Which excitation classes a density-matrix bound needs: maleimide (C₄H₃NO₂), (10e, 9o)

The model geometry is planar C2v, with these bond lengths in Å: C1–O1, C4–O2 1.20; C1–C2, C3–C4 1.49; C1–N, C4–N 1.38; C2–C3 1.33; C2–H1, C3–H2 1.07; N–H3 1.01. Angles: C4–N–C1 112°, O1–C1–N 126°, H1–C2–C1 122°. H is the Coulomb Hamiltonian of 10 electrons in the 9 natural orbitals of a ¹A₁ CASSCF/6-31G solution, with 20 inner orbitals (11 a₁, 9 b₂) kept full. This finite model is defined by its integrals in double precision, and its lower bounds say nothing about the continuum.

Orbitals (C2v labels; main atomic weights):
1 (b₁): π(C–N); N 2p 76%, C1/C4 2p 22%
2 (a₁): σ(N–H3); N 2p 48%, H3 1s 35%
3 (a₂): π(C–O); O 2p 58%, C1/C4 2p 41%
4 (b₁): π(C–O, C–C); O 2p 38%, C2/C3 2p 36%
5 (b₁): π(C2–C3); C2/C3 2p 60%, O 2p 37%
6 (a₂): mixed π; C2/C3 2p 48%, O 2p 27%
7 (a₂): π*(C–C); C2/C3 2p 50%, C1/C4 2p 34%
8 (b₁): π*(C–O, C–N); C1/C4 2p 55%, O 2p 24%
9 (a₁): σ*(N–H3); H3 1s 60%, N 2p 23%

The determinant Φ with occupations |222220000⟩ lies at −357.2303 hartree. E is H's lowest singlet eigenvalue, in millihartree (mEh) from there, and −E will be called the correlation energy. If operators are sorted by whether each index is filled or empty in Φ, which classes tighten the lower bound?

Energy bounds are rounded outwards (lower ones down, upper ones up). The gaps and percentages that follow come from the printed numbers.

⟨H⟩ is linear in the one- and two-electron density matrices (the moments), so its minimum under conditions that every state obeys is a lower bound, here certified in interval arithmetic. The minimizing moments are called the optimum. With annihilators a, occupations n = a†a and their total N, ⟨B†B⟩ ≥ 0 for any linear combination B of monomials aa (D), a†a† (Q) or a†a (G). For aaa (T1) or a†aa (T2), the three-electron terms cancel in ⟨B†B + BB†⟩ ≥ 0. The moments are spin-invariant, and obey the sum rules ⟨X(N − 10)⟩ = ⟨XS_z⟩ = 0 for X = 1 or a†a.

Full CI (1,408 ¹A₁ functions) gives a state Ψ with the leading weights |222220000⟩ 0.874, |222111100⟩ 0.024, |222202000⟩ 0.023, |221211010⟩ 0.011, |221121010⟩ 0.0094, |202220002⟩ 0.0069 and occupations 1.994, 1.982, 1.938, 1.931, 1.891, 0.128, 0.061, 0.057, 0.018. Ψ proves E ≤ −122.2114 and is numerically exact, so a lower bound's gap to that is its own slack. DQG gives E ≥ −132.78 in 0.4 s, a gap of 10.5686 mEh, or 8.6% of the correlation energy.

Write o for an annihilator on the filled orbitals 1, 2, 3, 4 and 5, and v for one on the empty 6, 7, 8 and 9. The column Φ has ⟨B†B⟩, or ⟨B†B + BB†⟩, in Φ for a monomial B on distinct spin orbitals. Moments are uncertified. Barring one class of monomials from the B of DQG gives:
class | monomials | Φ | E ≥ without it | factor on the gap
oo (D) | C(10,2) = 45 | 1 | −135.11 | ×1.22
ov (D) | 10×8 = 80 | 0 | −134.11 | ×1.13
vv (D) | C(8,2) = 28 | 0 | −135.21 | ×1.23
o†o† (Q) | C(10,2) = 45 | 0 | −140.58 | ×1.74
o†v† (Q) | 10×8 = 80 | 0 | −138.57 | ×1.55
v†v† (Q) | C(8,2) = 28 | 1 | −139.26 | ×1.61
o†o (G) | 10×10 = 100 | 0 | −253.8 | ×12.5
o†v (G) | 10×8 = 80 | 0 | −249.7 | ×12.1
v†o (G) | 8×10 = 80 | 1 | −224.4 | ×9.67
v†v (G) | 8×8 = 64 | 0 | −325 | ×19.2

Without vv, the optimum violates D, for example on orbitals 5 [π(C2–C3)], 6 [mixed π] and 7 [π*(C–C)]. Take B₁ = a₅↓a₅↑, B₂ = a₆↓a₆↑ and B₃ = a₇↓a₇↑.
rounded mean of | Ψ | optimum
B₁†B₁ = n₅↑n₅↓ | 0.9238 | 0.9238
B₂†B₂ = n₆↑n₆↓ | 0.0371 | 0.0496
B₃†B₃ = n₇↑n₇↓ | 0.0092 | 0.0120
B₁†B₂ = a†₅↑a†₅↓a₆↓a₆↑ | −0.1498 | −0.1615
B₁†B₃ = a†₅↑a†₅↓a₇↓a₇↑ | −0.0602 | −0.0762
B₂†B₃ = a†₆↑a†₆↓a₇↓a₇↑ | 0.0156 | −0.0001
For B = B₁ + 3B₂ + 5B₃, the last column gives ⟨B†B⟩ = 0.9238 + 9×0.0496 + 25×0.0120 − 6×0.1615 − 10×0.0762 − 30×0.0001 = −0.0638, against 0.4549 in Ψ.

Without o†o†, the optimum violates Q, for example on orbitals 1 [π(C–N)] and 8 [π*(C–O, C–N)]. Take B₁ = a†₈↑a†₈↓ and B₂ = a†₁↑a†₁↓.
rounded mean of | Ψ | optimum
B₁†B₁ = (1−n₈↑)(1−n₈↓) = 1 − n₈↑ − n₈↓ + n₈↑n₈↓ | 0.954 | 0.951
B₂†B₂ = (1−n₁↑)(1−n₁↓) = 1 − n₁↑ − n₁↓ + n₁↑n₁↓ | 0.001 | 0.001
B₁†B₂ = a₈↓a₈↑a†₁↑a†₁↓ = a†₁↑a†₁↓a₈↓a₈↑ | −0.032 | −0.095
For B = B₁ + 7B₂, the last column gives ⟨B†B⟩ = 0.951 + 49×0.001 − 14×0.095 = −0.330, against 0.555 in Ψ.

Without v†v, the optimum violates G, for example on orbitals 1 [π(C–N)], 6 [mixed π], 7 [π*(C–C)] and 8 [π*(C–O, C–N)]. Take B₁ = a†₁↑a₆↑ and B₂ = a†₈↑a₇↑.
rounded mean of | Ψ | optimum
B₁†B₁ = (1−n₁↑)n₆↑ = n₆↑ − n₁↑n₆↑ | 0.001 | 0.047
B₂†B₂ = n₇↑(1−n₈↑) = n₇↑ − n₇↑n₈↑ | 0.029 | −0.006
B₁†B₂ = a†₆↑a₁↑a†₈↑a₇↑ = a†₆↑a†₈↑a₇↑a₁↑ | 0.000 | 0.172
The last column's −0.006 for B₂ is already impossible, and the cross term makes it worse. For B = B₁ − B₂, ⟨B†B⟩ = 0.047 − 0.006 − 2×0.172 = −0.303, against 0.030 in Ψ.

Now add one three-index class to DQG. An eigenvalue is the least value of a condition's mean square over B with coefficients of norm 1, here at the DQG optimum (– if above −10⁻⁵).
class | monomials | Φ | eigenvalue | E ≥ | gap closed
ooo (T1) | C(10,3) = 120 | 1 | – | −132.78 | 0%
oov (T1) | C(10,2)×8 = 360 | 0 | −0.0089 | −129.55 | 31%
ovv (T1) | 10×C(8,2) = 280 | 0 | −0.0079 | −131.52 | 12%
vvv (T1) | C(8,3) = 56 | 1 | – | −132.78 | 0%
o†oo (T2) | 10×C(10,2) = 450 | 0 | −0.0024 | −132.65 | 1.2%
o†ov (T2) | 10×10×8 = 800 | 0 | −0.0070 | −131.11 | 16%
o†vv (T2) | 10×C(8,2) = 280 | 1 | – | −132.78 | 0%
v†oo (T2) | 8×C(10,2) = 360 | 1 | – | −132.78 | 0%
v†ov (T2) | 8×10×8 = 640 | 0 | −0.010 | −130.22 | 24%
v†vv (T2) | 8×C(8,2) = 224 | 0 | −0.0084 | −131.90 | 8.3%

Within oov, the DQG optimum violates T1, for example on orbitals 3 [π(C–O)], 4 [π(C–O, C–C)], 5 [π(C2–C3)], 7 [π*(C–C)] and 8 [π*(C–O, C–N)]. Take B₁ = a₈↑a₅↑a₃↑ and B₂ = a₇↑a₅↑a₄↑ (braces are anticommutators).
rounded mean of | Ψ | DQG
{B₁†, B₁} = n₃↑n₅↑n₈↑ + (1−n₃↑)(1−n₅↑)(1−n₈↑) = 1 − n₃↑ − n₅↑ − n₈↑ + n₃↑n₅↑ + n₃↑n₈↑ + n₅↑n₈↑ | 0.0097 | 0.0052
{B₂†, B₂} = n₄↑n₅↑n₇↑ + (1−n₄↑)(1−n₅↑)(1−n₇↑) | 0.0066 | 0.0048
{B₁†, B₂} = [n₅↑ + (1−n₅↑)]a†₃↑a†₈↑a₇↑a₄↑ = a†₃↑a†₈↑a₇↑a₄↑ | 0.0069 | 0.0081
In the last column the cross term's size exceeds the Cauchy–Schwarz limit √(0.0052×0.0048) = 0.0050. For B = B₁ − B₂, ⟨B†B + BB†⟩ = 0.0052 + 0.0048 − 2×0.0081 = −0.0062, against 0.0025 in Ψ. Alone, this 2×2 block gives E ≥ −132.69, closing 0.9% of the gap.

Two classes in the same B also bring their cross terms. The best six of the 21 pairs within T1 or T2:
pair | their separate shares | E ≥ | gap closed
oov with ovv | 31% and 12% | −127.81 | 47%
o†oo with v†ov | 1.2% and 24% | −127.95 | 46%
o†ov with v†ov | 16% and 24% | −127.98 | 45%
o†ov with v†vv | 16% and 8.3% | −128.53 | 40%
oov with vvv | 31% and 0% | −128.83 | 37%
o†vv with v†ov | 0% and 24% | −128.90 | 37%

Across oov and ovv, the DQG optimum violates T1, for example on orbitals 2 [σ(N–H3)], 4 [π(C–O, C–C)], 5 [π(C2–C3)], 8 [π*(C–O, C–N)] and 9 [σ*(N–H3)]. Take B₁ = a₉↑a₅↓a₅↑, B₂ = a₈↓a₈↑a₂↑, B₃ = a₉↑a₄↓a₄↑ and B₄ = a₉↓a₉↑a₂↑, with {B₁†, B₂} = {B₂†, B₃} = 0.
rounded mean of | Ψ | DQG
{B₁†, B₁} = n₅↑n₅↓n₉↑ + (1−n₅↑)(1−n₅↓)(1−n₉↑) = 1 − n₅↑ − n₅↓ − n₉↑ + n₅↑n₅↓ + n₅↑n₉↑ + n₅↓n₉↑ | 0.04076 | 0.03466
{B₂†, B₂} = n₂↑n₈↑n₈↓ + (1−n₂↑)(1−n₈↑)(1−n₈↓) | 0.01899 | 0.02193
{B₃†, B₃} = n₄↑n₄↓n₉↑ + (1−n₄↑)(1−n₄↓)(1−n₉↑) | 0.02032 | 0.01337
{B₄†, B₄} = n₂↑n₉↑n₉↓ + (1−n₂↑)(1−n₉↑)(1−n₉↓) | 0.00016 | 0.00091
{B₁†, B₃} = [n₉↑ + (1−n₉↑)]a†₅↑a†₅↓a₄↓a₄↑ = a†₅↑a†₅↓a₄↓a₄↑ | 0.01683 | 0.01548
{B₁†, B₄} = −[n₉↑ + (1−n₉↑)]a†₅↑a†₅↓a₉↓a₂↑ = −a†₅↑a†₅↓a₉↓a₂↑ | 0.00001 | −0.00134
{B₂†, B₄} = [n₂↑ + (1−n₂↑)]a†₈↑a†₈↓a₉↓a₉↑ = a†₈↑a†₈↓a₉↓a₉↑ | 0.00076 | 0.00361
{B₃†, B₄} = −[n₉↑ + (1−n₉↑)]a†₄↑a†₄↓a₉↓a₂↑ = −a†₄↑a†₄↓a₉↓a₂↑ | 0.00001 | 0.00123
For B = B₁ − B₂ − 2B₃ + 6B₄, the last column gives ⟨B†B + BB†⟩ = 0.03466 + 0.02193 + 4×0.01337 + 36×0.00091 − 4×0.01548 − 12×0.00134 − 12×0.00361 − 24×0.00123 = −0.00801, against 0.07023 in Ψ. Alone, this 4×4 block gains next to nothing.

Across o†oo and v†ov, the DQG optimum violates T2, for example on orbitals 2 [σ(N–H3)], 3 [π(C–O)], 7 [π*(C–C)] and 9 [σ*(N–H3)]. Take B₁ = a†₂↓a₃↑a₂↑ and B₂ = a†₇↓a₉↑a₂↑.
rounded mean of | Ψ | DQG
{B₁†, B₁} = n₂↑(1−n₂↓)n₃↑ + (1−n₂↑)n₂↓(1−n₃↑) = n₂↓ − n₂↑n₂↓ + n₂↑n₃↑ − n₂↓n₃↑ | 0.0010 | 0.0018
{B₂†, B₂} = n₂↑(1−n₇↓)n₉↑ + (1−n₂↑)n₇↓(1−n₉↑) | 0.0002 | 0.0000
{B₁†, B₂} = [n₂↑ + (1−n₂↑)]a†₃↑a†₇↓a₉↑a₂↓ = a†₃↑a†₇↓a₉↑a₂↓ | 0.0000 | −0.0019
In the last column B₂ has a mean square of about zero, which by Cauchy–Schwarz leaves no room for such a cross term. For B = B₁ + B₂, ⟨B†B + BB†⟩ = 0.0018 + 0.0000 − 2×0.0019 = −0.0020, against 0.0012 in Ψ. Alone, this 2×2 block gives E ≥ −132.76, closing 0.2% of the gap.

From the best pair, classes are added according to the eigenvalue that they expose at the last optimum.
added | eigenvalue | spin-adapted operators | E ≥ | gap over −E | DQG gap closed | seconds
oov, ovv | −0.0092 | 250 | −127.81 | 4.6% | 47% | 0.8
vvv | −0.0057 | 274 | −126.76 | 3.7% | 57% | 0.7
ooo | −0.0032 | 324 | −125.12 | 2.4% | 72% | 0.7
o†ov | −0.00064 | 624 | −124.97 | 2.3% | 74% | 1.1
v†oo | −0.0012 | 764 | −124.62 | 2.0% | 77% | 1.7
v†vv | −0.0010 | 852 | −124.005 | 1.5% | 83% | 2.1
o†oo | −0.00042 | 1027 | −123.709 | 1.2% | 86% | 2.9
v†ov | −0.00052 | 1267 | −122.776 | 0.46% | 95% | 5.6
o†vv | −0.00016 | 1377 | −122.4058 | 0.16% | 98% | 6.2

With 18% of the operators, oov and ovv bring 48% of what all of T1 and T2 bring.